Moment hierarchy for the spin-1/2 Heisenberg model on an eight-coordinated cubic net, J = (1, 0.5, 1)

Spins 1/2 sit on an infinite eight-coordinated cubic net. Its 3D cell has six sites (A1 to A6), and A2(0,−1,−1) is A2 shifted by (0,−1,−1) cells. Each cell's 24 bonds form three symmetry classes:
class 1, J₁ = 1: A1–A2, A1–A2(0,−1,−1), A3–A4, A3–A4(−1,−1,0), A5–A6, A5–A6(−1,0,−1) (making chains)
class 2, J₂ = 0.5: A1–A3(0,0,−1), A1–A4(−1,0,0), A1–A5(0,0,1), A1–A6, A2–A3, A2–A4(0,1,1), A2–A5(−1,0,0), A2–A6(−1,1,0), A3–A5, A3–A6(−1,−1,0), A4–A5(1,1,1), A4–A6(−1,0,0) (making a connected net)
class 3, J₃ = 1: A1–A2(0,0,−1), A1–A2(−1,−1,−1), A3–A4(0,−1,0), A3–A4(−1,−1,−1), A5–A6(0,1,0), A5–A6(0,0,−1) (making chains)
H = Σ J Sᵢ·Sⱼ counts each bond once, with ħ = 1. Bound the ground-state energy per site, e.

Bounds and proved ranges are rounded outwards (lower ends down, upper ends up). Gaps and percentages come from the printed numbers.

Let c₁, c₂, c₃ be the means of ⟨S·S⟩ over each class. Then e = c₁ + c₂ + c₃. Squares give a first bound. Their four-spin terms cancel by S×S = iS, and an unbonded pair is given its extreme S·S.
Let S be A1's spin, and L₁ the sum over A2, A2(0,−1,−1), L₂ the sum over A3(0,0,−1), A4(−1,0,0), A5(0,0,1), A6 and L₃ the sum over A2(0,0,−1), A2(−1,−1,−1). For U = −3.53 S − 0.5 L₁ − 0.21 L₂ − 0.49 L₃ + iS×(L₁ + 0.43 L₂ + 0.98 L₃) and V = 1.77 + S·(L₁ + 0.43 L₂ + 0.98 L₃),
  0 ≤ U†·U + V² = 12.478575 + 12.13 S·L₁ + 5.6751 S·L₂ + 11.9266 S·L₃ + L₁² + 0.855 L₁·L₂ + 1.96 L₁·L₃ + 0.182775 L₂² + 0.8379 L₂·L₃ + 0.9604 L₃².
On average S·L₁ = 2c₁, S·L₂ = 4c₂, S·L₃ = 2c₃, L₁² ≤ 2, L₁·L₂ ≤ 2, L₁·L₃ ≤ 1, L₂² ≤ 5.5 + 2c₃, L₂·L₃ ≤ 1.5 + 2c₂ and L₃² ≤ 2, so 24.26 c₁ + 24.3762 c₂ + 24.21875 c₃ ≥ −1786519/80000.
Multiplying by 0.04122 gives e ≥ −0.92051 + R, with the remainder R = 0.000003 c₁ − 0.00479 c₂ + 0.00171 c₃ (rounded away from zero). Since c₁ ≥ −3/4, c₂ ≤ 1/4 and c₃ ≥ −3/4, R ≥ −0.00249. So e ≥ −0.9230.

Any state bounds e from above. These repeat a unit along the given cell vectors, perhaps with commuting or disjoint gates on top, so that interval arithmetic can evaluate them on the infinite lattice.
optimized unit | repeated by | e ≤
six unentangled spins | (1,0,0) (0,1,0) (0,0,1) | −0.5 + 10⁻⁶
six spins with 24 commuting gates exp(−iθSᶻSᶻ), one a bond, in local axes | (1,0,0) (0,1,0) (0,0,1) | −0.6490
one 12-site and one 6-site cluster | (1,1,2) (1,0,0) (0,1,−1) | −0.5831
one 16-site and one 8-site cluster joined by six 4-site gates | (1,2,1) (1,1,−1) (1,0,1) | −0.6325

The matrix ⟨P†Q⟩ over any list of operators is positive semidefinite in every state. A ground state averaged over symmetries keeps its energy, so entries can be equated under translations and 12 point operations, and many vanish or coincide by spin symmetries and time reversal. Optimizing over the remaining entries, or moments, is a semidefinite program, whose dual certificate is verified in interval arithmetic. The list is centred on A1, with 1 included, and reach is the sum of an operator's sites' distances from the centre, in bonds. For example, with A1, A2, A6 as sites 0 to 2, the matrix's real part, summed over components, includes
P \ Q | S₀ | S₁ | S₂ | iS₀×S₁ | iS₀×S₂
S₀ | 3/4 | c₁ | c₂ | −c₁ | −c₂
S₁ | c₁ | 3/4 | ⟨S₁·S₂⟩ | c₁ | 0
S₂ | c₂ | ⟨S₁·S₂⟩ | 3/4 | 0 | c₂
iS₀×S₁ | −c₁ | c₁ | 0 | 3/8 − (1/2)c₁ | (1/2)⟨S₁·S₂⟩
iS₀×S₂ | −c₂ | 0 | c₂ | (1/2)⟨S₁·S₂⟩ | 3/8 − (1/2)c₂

rung | operators added (how many) | moments | e ≥ | relative gap to −0.6490 | uncertified c₁, c₂, c₃ | seconds
1 | Sᵢ to reach 1 (9) | 17 | −1.5938 | 146% | −0.75, −0.19, −0.66 | <0.1
2 | Sᵢ·Sⱼ on bonds to reach 2 (11) | 28 | −1.0806 | 67% | −0.50, −0.17, −0.41 | <0.1
3 | Sᵢ×Sⱼ on bonds to reach 3 (61) | 1052 | −0.7971 | 23% | −0.37, −0.10, −0.33 | 0.7
4 | rank-2 SᵢSⱼ on bonds to reach 2 (11) | 1052 | −0.7971 | 23% | −0.37, −0.10, −0.33 | 0.7
5 | three-spin products to reach 2 (112) | 1302 | −0.7856 | 21% | −0.38, −0.08, −0.33 | 2
6 | Sᵢ to reach 2 (59); Sᵢ·Sⱼ on bonds to reach 3 (61); Sᵢ×Sⱼ on bonds to reach 4 (119); rank-2 SᵢSⱼ on bonds to reach 3 (61) | 4225 | −0.7396 | 14% | −0.34, −0.06, −0.34 | 47
Rank 2 is the symmetric traceless part of the tensor product. Three-spin products live on connected triples, as Sᵢ(Sⱼ·Sₖ) and Sᵢ·(Sⱼ×Sₖ). The levels of a three-arm star require 2c₁ + c₃ ≥ −1.25, but rungs 1 and 2 have −2.16 and −1.41. Rung 3 has −1.07.

Starting from rung 5's −0.7856, each group of operators is either dropped or extended by one shell, and the extensions' gains were used to choose rung 6:
operators | e ≥ if dropped | next reach (how many) | moments | e ≥ if extended
Sᵢ | −0.7995 | 2 (59) | 2963 | −0.7437
Sᵢ·Sⱼ on bonds | −0.7856 | 3 (61) | 1718 | −0.7855
Sᵢ×Sⱼ on bonds | −0.8000 | 4 (119) | 2148 | −0.7821
rank-2 SᵢSⱼ on bonds | −0.7856 | 3 (61) | 1718 | −0.7856
three-spin products | −0.7971 | 3 (312) | 3163 | −0.7421
Dropping Sᵢ×Sⱼ on bonds costs most, 0.0144 or 11% of that rung's gap. Of the extensions that were run, that of three-spin products gains most, 0.0435 or 32% of that rung's gap. Adding Sᵢ·Sⱼ on bonds gained 0.5132 at first, but none of that is lost by dropping them now.

Rung 6 raises the −0.9230 worked out above to −0.7396, with a separate certificate that isn't printed. So −0.7396 ≤ e ≤ −0.6490, which is 0.1490 to 0.2396 below the unentangled state's −0.5. Minimizing and maximizing a mean under rung 5 and e ≤ −0.6490 bounds it too.
symmetry-averaged mean | rung 6, uncertified | best trial state | proved range
c₁ | −0.342 | −0.316 | −0.487 to −0.130
c₂ | −0.061 | −0.020 | −0.248 to 0.065
c₃ | −0.336 | −0.313 | −0.482 to −0.025
S·S on A1–A3 (2 steps) | 0.031 | not run | −0.299 to 0.248
S·S on A1–A3(0,1,0) (2 steps) | −0.009 | not run | −0.283 to 0.246
S·S on A1–A6(0,1,0) (3 steps) | 0.011 | not run | not run
S·S on A1–A2(1,0,0) (3 steps) | −0.194 | not run | not run

At other values of J₃, rung 5 and a state with commuting gates, its repeating unit and angles chosen afresh for each row, give these bounds, beside the rung's uncertified means:
J₃ | e ≥ | e ≤ | relative gap | c₁ | c₂ | c₃ | S·S on A1–A3
0.25 | −0.6305 | −0.4591 | 37% | −0.42 | −0.22 | 0.02 | 0.16
0.5 | −0.6538 | −0.5109 | 28% | −0.42 | −0.15 | −0.17 | 0.11
0.75 | −0.7100 | −0.5750 | 23% | −0.40 | −0.11 | −0.27 | 0.09
1.25 | −0.8743 | −0.7304 | 20% | −0.35 | −0.06 | −0.37 | 0.05
1.5 | −0.9712 | −0.8169 | 19% | −0.33 | −0.05 | −0.40 | 0.04
2 | −1.1786 | −0.9997 | 18% | −0.29 | −0.03 | −0.43 | 0.03